A donor and its image at an impenetrable interface

Let r₁ and r₂ be the distances from z = −1 and z = 1 on the axis. An electron is kept to z > 0, with ψ = 0 on the boundary and H = −½∇² + 0.25/r₁ − 1/r₂ (its own image is neglected), in effective atomic units. Enclose E, the lowest level with L_z = 2, in the 3D continuum.

Bounds are rounded outwards (lower ones down, upper ones up), as are the least and greatest ratios before they are added. Gaps come from the printed numbers.

Removing the wall and the repulsion gives E ≥ −1/18.

With ξ, η = (r₁ ± r₂)/2 and ψ = (x + iy)² f(ξ)g(η), 2r₁r₂(H − ε)ψ/ψ = α(ξ) + β(η), where
  αf = (1 − ξ²)f″ − 6ξf′ − (2εξ² + 1.5ξ)f,
  βg = (η² − 1)g″ + 6ηg′ + (2εη² − 2.5η)g.
For positive f and g that vanish at the wall, min α + min β ≥ 0 proves E ≥ ε, and max α + max β ≤ 0 proves E ≤ ε, since (H − ε)ψ/ψ then has one sign (Barta). Write ε = −p²/2. Put t = (ξ − 1)/(ξ + 1) in f and η = 1 − t in g, with derivatives in t from now on. The form f = e^(−pξ)(ξ + 1)^σ u(t), with σ = 0.75/p − 3, keeps α bounded. When a quotient's numerator and denominator are expanded in t^j(1 − t)^(n − j), it is a weighted mean of the ratios of their coefficients.

At p = 0.199:
  39601αu = −(39601t − 79202t² + 39601t³)u″ − (118803 − 49830.396t − 100495t²)u′ − (101890.666799 + 84303t)u,
  u = 2 + t,
  α = (−322584.333598 − 220666.270799t + 16192t²)/[39601(2 + t)],
  with ratios −322584.333598/79202 ≈ −4.073, −865834.937995/198005 ≈ −4.373, −527058.604397/118803 ≈ −4.436.
  βg = −(2t − t²)g″ − (6 − 6t)g′ − (2.539601 − 2.579202t + 0.039601t²)g, and a finite β needs g″(1) = 0,
  g = (1 − t)(17 − 3t + t³) = 17 − 20t + 3t² + t³ − t⁴,
  β = (76.826783 + 3.465237t − 44.410823t² + 33.579202t³ + 2.579202t⁴ − 0.039601t⁵)/(17 − 3t + t³),
  with ratios 76.826783/17 ≈ 4.519, 387.599152/82 ≈ 4.727, 737.717955/158 ≈ 4.669, 689.405985/153 ≈ 4.506, 334.5/75 ≈ 4.460, 72/15 ≈ 4.800.
Since −4.44 + 4.46 > 0, E ≥ −0.019801.

At p = 0.196:
  2401αu = −(2401t − 4802t² + 2401t³)u″ − (7203 − 2715.384t − 6370t²)u′ − (6639.187184 + 5609.25t)u,
  u = 1 + t,
  α = (−13842.187184 − 9533.053184t + 760.75t²)/[2401(1 + t)],
  with ratios −13842.187184/2401 ≈ −5.765, −37217.427552/7203 ≈ −5.167, −22614.490368/4802 ≈ −4.709.
  βg = −(2t − t²)g″ − (6 − 6t)g′ − (2.538416 − 2.576832t + 0.038416t²)g,
  g = (1 − t)(25 − 5t + 2t² − t³ + t⁴) = 25 − 30t + 7t² − 3t³ + 2t⁴ − t⁵,
  β = (116.5396 − 34.88712t + 57.078608t² − 84.11584t³ + 44.80792t⁴ + 2.615248t⁵ − 0.038416t⁶)/(25 − 5t + 2t² − t³ + t⁴),
  with ratios 116.5396/25 ≈ 4.662, 664.35048/145 ≈ 4.582, 1630.737008/352 ≈ 4.633, 2126.119392/457 ≈ 4.652, 1534.154848/335 ≈ 4.580, 593/132 ≈ 4.492, 102/22 ≈ 4.636.
Since −4.70 + 4.67 < 0, E ≤ −0.019208.

Polynomials fitted to flatten α and β do better, and are checked exactly. Numerical solutions guide the fits and each ε. The ranges are taken at ε ≈ E, and gaps are relative to the free level's binding 1/18 for charge 1.
degree | range of α | range of β | lower | upper | relative gap | seconds
2 | 0.0014 | 2.5 | −0.0218 | −0.0173 | 0.081 | 0.1
3 | 1.1e-5 | 0.60 | −0.01963 | −0.01868 | 0.017 | 0.1
4 | 4.5e-7 | 0.19 | −0.01964 | −0.01934 | 0.0054 | 0.1
6 | 3.5e-9 | 0.011 | −0.019511 | −0.019493 | 3.2e-4 | 0.1
8 | 1.1e-10 | 5.3e-4 | −0.01950291 | −0.01950205 | 1.5e-5 | 0.2
11 | 1.2e-12 | 5.2e-6 | −0.0195024923 | −0.0195024840 | 1.5e-7 | 0.2
α and β approach the separation constants −4.608 and 4.608 (uncertified).

Varying the nucleus's z:
nucleus's z | lower | upper
0.7 | −0.018879 | −0.018878
0.9 | −0.019290 | −0.019289
1 | −0.019503 | −0.019502
1.4 | −0.020405 | −0.020404